A moment hierarchy for spins 1/2 on a cage of 20 corner-sharing triangles

All 30 sites have spin s = 1/2. H = Σ J Sᵢ·Sⱼ over 60 bonds:
J = 1 on the path 1–2–…–30, 1–3, 1–29, 1–30, 2–8, 2–28, 3–5, 4–25, 4–30, 5–7, 6–17, 6–23, 7–9, 8–28, 9–11, 10–15, 10–16, 11–13, 12–26, 12–27, 13–21, 14–19, 14–21, 15–19, 16–18, 17–23, 18–20, 20–22, 22–24, 24–26, 25–30, 27–29
It has 1.1×10⁹ states and 8 site symmetries. Enclose its ground-state energy E₀.

Bounds are rounded outwards (lower ones down, upper ones up). Gaps and percentages come from the printed bounds.

Luttinger–Tisza. The matrix J has det(x − J) = x(x + 2)¹⁰(x − 4)(x² − x − 1)(x² + x − 1)(x² − 3x + 1)(x² − 5x + 5)(x⁵ − 4x⁴ − x³ + 14x² − 3x − 8)². Its lowest eigenvalue is −2 (10-fold), so J + μ ⪰ 0 for μ = 2. Then H + ½Σ μSᵢ² is a sum of squares, and E₀ ≥ −½Σ μ s(s+1) = −½(30×2×0.75) ≥ −22.500. With s² instead, unentangled states have ⟨H⟩ ≥ −7.500.

Or split H into solvable pieces and their symmetry images, and add up the minima. S(A) sums the spins on the sites A:
  0.5 S(1,2,3)² ≥ 0.5×(1/2)×(3/2) = 0.375; likewise S(1,29,30)², S(14,15,19)² and S(18,19,20)²
  0.5 S(2,8,28)² ≥ 0.5×(1/2)×(3/2) = 0.375 [8 images]
  0.5 S(5,6,7)² ≥ 0.5×(1/2)×(3/2) = 0.375 [8 images]
Subtract the squares' s(s+1) terms, 30×0.75 = 22.5. So E₀ ≥ 4×0.375 + 8×0.375 + 8×0.375 − 22.5 = −15. Luttinger–Tisza's optimum would make 0.5 S(2,8,28)² ≈ 0.00, below its minimum.

Singlets on 1–2, 3–4, 5–6, 7–9, 8–28, 10–16, 11–13, 12–27, 14–21, 15–19, 17–23, 18–20, 22–24, 25–26, 29–30 give E₀ ≤ −15×0.75 = −11.25.

Matrix-product states of spin 0 keeping 10, 30, 100 and 300 multiplets (24 s) certify E₀ ≤ −13.092, −13.237, −13.272 and −13.277. From below, minimize ⟨H⟩ over moments that obey ⟨O†O⟩ ≥ 0 for O in a growing span of operators, and two commutator conditions that any ground state meets. Quadratics are Sᵢ·Sⱼ, Sᵢ×Sⱼ and the symmetric traceless tensors SᵢᵃSⱼᵇ. Gaps are relative to the best trial energy, −13.277:
  the identity and the 30 spins, which is Luttinger–Tisza with the best μ (67 moments, <0.1 s): E₀ ≥ −22.500, gap 69%
  + quadratics on the 60 bonds (705 moments, 0.4 s): E₀ ≥ −15.001, gap 13%
  + ⟨[H, Sᵢ·Sⱼ×Sₖ]⟩ = 0 on connected sites, where it needs no new moments (705 moments, 0.5 s): no gain at this precision
  + ⟨[O†, [H, O]]⟩ ≥ 0 on bonds (705 moments, 1 s): E₀ ≥ −14.611, gap 10%
So −0.4871 ≤ E₀/30 ≤ −0.4425. Entanglement gains at least −7.5 + 13.277 = 5.777, and the enclosure's width, 1.334, is 23% of that.

The quadratics gain 7.499 in reaching −15.001. That bound barely changes without Sᵢ·Sⱼ, barely changes without Sᵢ×Sⱼ and barely changes without the tensors.

Uncertified mean ⟨Sᵢ·Sⱼ⟩ in the last relaxation (trial state in brackets), for 72 of the 435 pairs:
  distance 1: −0.254 (−0.238) on 8 pairs like 1–2, −0.222 (−0.182) on 4 pairs like 2–3, −0.240 (−0.214) on 8 pairs like 2–8, −0.273 (−0.267) on 8 pairs like 2–28, −0.218 (−0.185) on 8 pairs like 4–5, −0.245 (−0.224) on 8 pairs like 5–6, −0.255 (−0.234) on 8 pairs like 5–7
  distance 2: 0.168 (0.004) on 4 pairs like 1–4
  distance 3: −0.006 (−0.026) on 8 pairs like 1–6
  distance 4: 0.039 (0.006) on 8 pairs like 1–10
The pieces' gap of 13% arises as the trial state's unrounded correlations give 0.5 S(1,2,3)² ≈ 0.47 against 0.375, 0.5 S(2,8,28)² ≈ 0.46 against 0.375 and 0.5 S(5,6,7)² ≈ 0.46 against 0.375.

With ⟨H⟩ at most the trial energy, quadratics and commutators certify that in any ground state ⟨Sᵢ·Sⱼ⟩, averaged over the 4 pairs like 2–3, is in [−0.726, 0.25], which leaves its sign open. Likewise S(S+1) ≤ 37.5, so the total spin is at most 5.